Density-matrix conditions for a C₁₂H₁₂ dianion with one pentagon in the Hubbard model

The neutral parent is C₁₂H₁₂, with the SMILES [CH2]C(=C)C=CC([CH2])=C1C=CC=C1. Its 12 carbons, numbered in that order, have one π orbital each, and the 12 bonds are 1–2–3, 4–5–6–7, 8–9–10–11–12, 2–4, 6–8 and 8–12. The Hamiltonian is H = −t Σ hᵢⱼ + U Σ nᵢ↑nᵢ↓, where hᵢⱼ = Σσ (c†ᵢσ cⱼσ + h.c.) hops along a bond. Here t = 1 and U = 3, so energies are in units of t.

We bound E₀, the lowest energy of this finite lattice model with 14 π electrons and any spin, by minimizing ⟨H⟩ under conditions that every two-electron density matrix obeys. The dual solutions are verified in interval arithmetic.

Bounds are rounded outwards (lower ones down, upper ones up). Gaps, gains and their percentages come from the printed numbers.

The Hückel levels are −2.245, −1.883, −1.483, −0.696, −0.618, −0.374, 0, 0.523, 1.210, 1.618, 1.805 and 2.143, so 14 free electrons close a shell below a gap of 0.523. The best determinant found, with Sᶻ = 1, gives E₀ ≤ −2.733 and a Lanczos vector of spin 0 over 627,264 determinants gives E₀ ≤ −3.920, a correlation energy of 1.187.

Averaged over spin rotations and the four permutations of the atoms that preserve H, the one- and two-electron density matrices have 2415 distinct entries, which fix ⟨H⟩ and are tied by ⟨Σnᵢ⟩ = 14 and ⟨c†c(Σnᵢ − 14)⟩ = 0. Condition D asks for ⟨A†A⟩ ≥ 0 for every combination A of products cc, which gives blocks of 78 singlet and 66 triplet pairs. Alone, it lets all 91 electron pairs take the ground state of two electrons with the one-body terms divided by 13. That energy is at least −0.3194 for a singlet and −0.3176 for a triplet, so E₀ ≥ 91×(−0.3194) = −29.0654. This puts 11.00 electrons in one orbital.

Q does the same for c†c†, and G for c†c less a constant, with 144 charge and 144 spin operators. T1 and T2 ask for ⟨A†A + AA†⟩ ≥ 0 with A made of ccc or of c†cc, in which three-electron terms cancel. Here their terms lie on at most two atoms or on one of the 15 connected triples. Symmetry splits the blocks further.

conditions | largest block | seconds | E₀ ≥ | gap/correlation energy
DQ | 49 | 8.9 | −6.303 | 201%
DG | 86 | 20 | −4.881 | 81%
DQG | 86 | 24 | −4.324 | 34%
DQG + T1 | 97 | 29 | −4.220 | 25%
DQG + T2 terms within a bond | 86 | 23 | −4.324 | 34%
DQG + T2 terms on any two atoms | 240 | 34 | −4.215 | 25%
DQG + T1 + T2 | 300 | 55 | −4.091 | 14%

The optima found violate the missing conditions by these lowest eigenvalues, for A with a unit vector of coefficients over distinct products of spin orbitals.

optimum | Q (singlet, triplet) | G (charge, spin) | T1 (spin ½, 3/2) | T2 (spin ½, 3/2)
D | −5.7, −5.7 | −30, −66 | −4.0, −2.6 | −26, −24
DQ | imposed | −0.36, −0.45 | −0.11, −0.040 | −0.48, −0.44
DG | −0.16, −0.040 | imposed | −0.11, −0.011 | −0.14, −0.055
DQG | imposed | imposed | −0.029, −0.011 | −0.029, −0.019
DQG + T1 | imposed | imposed | imposed | −0.020, −0.017

A most violated T2 operator at the DQG optimum has 8%, 58% and 34% of its weight on one, two and three atoms. Of the 0.233 that T1 and T2 gain together, T1 alone brings 45% and T2 within bonds 0%. Taking one block out of DQG lowers its unrounded bound by 0.409 for Q's singlets, 0.394 for G's spin block, 0.112 for D's singlets, 0.107 for G's charge block and 0.025 for Q's triplets, and by under 0.001 for D's triplets. Some of the uncertified optimal moments compare with the symmetry-averaged trial state's as follows.

moment | DQ | DQG | all five | trial state
⟨n₁⟩ | 1.234 | 1.187 | 1.193 | 1.317
⟨n₂⟩ | 1.145 | 1.141 | 1.150 | 1.204
⟨n₄⟩ | 1.123 | 1.154 | 1.135 | 1.047
⟨n₅⟩ | 1.136 | 1.155 | 1.147 | 1.082
⟨n₆⟩ | 1.112 | 1.127 | 1.115 | 1.050
⟨n₁↑n₁↓⟩ | 0.238 | 0.211 | 0.223 | 0.337
⟨n₂↑n₂↓⟩ | 0.176 | 0.236 | 0.259 | 0.306
⟨n₄↑n₄↓⟩ | 0.154 | 0.217 | 0.219 | 0.167
⟨n₅↑n₅↓⟩ | 0.167 | 0.223 | 0.233 | 0.188
⟨n₆↑n₆↓⟩ | 0.153 | 0.222 | 0.227 | 0.184
⟨h₁₂⟩ | 1.140 | 1.057 | 1.050 | 1.090
⟨h₂₄⟩ | 0.792 | 0.880 | 0.913 | 0.817
⟨h₄₅⟩ | 1.329 | 1.160 | 1.226 | 1.389
⟨h₅₆⟩ | 0.883 | 0.953 | 0.941 | 0.780
⟨h₆₇⟩ | 1.357 | 1.187 | 1.217 | 1.362
⟨S₁·S₂⟩ | −0.517 | −0.242 | −0.210 | −0.165
⟨S₂·S₄⟩ | −0.255 | −0.145 | −0.142 | −0.102
⟨S₄·S₅⟩ | −0.669 | −0.270 | −0.292 | −0.398
⟨S₅·S₆⟩ | −0.321 | −0.177 | −0.160 | −0.119
natural occupation 6 | 1.920 | 1.804 | 1.817 | 1.792
natural occupation 7 | 1.615 | 1.396 | 1.406 | 1.781
natural occupation 8 | 0.541 | 0.792 | 0.731 | 0.316
natural occupation 9 | 0.080 | 0.170 | 0.156 | 0.162

As U varies, the first three rungs give these lower bounds.

U | best determinant | trial spin | E₀ ≤ | DQ | DG | DQG | last gap/correlation energy
−4 | −33.208 | 0 | −34.743 | −189.100 | −35.299 | −35.138 | 26%
1 | −10.441 | 0 | −10.648 | −11.285 | −10.742 | −10.680 | 15%
2 | −6.405 | 0 | −7.109 | −8.654 | −7.570 | −7.273 | 23%
4 | 0.673 | 0 | −1.009 | −4.076 | −2.542 | −1.649 | 38%
8 | 10.981 | 1 | 8.980 | 4.373 | 4.806 | 7.699 | 64%
16 | 27.769 | 1 | 26.348 | 20.674 | 16.122 | 24.462 | 133%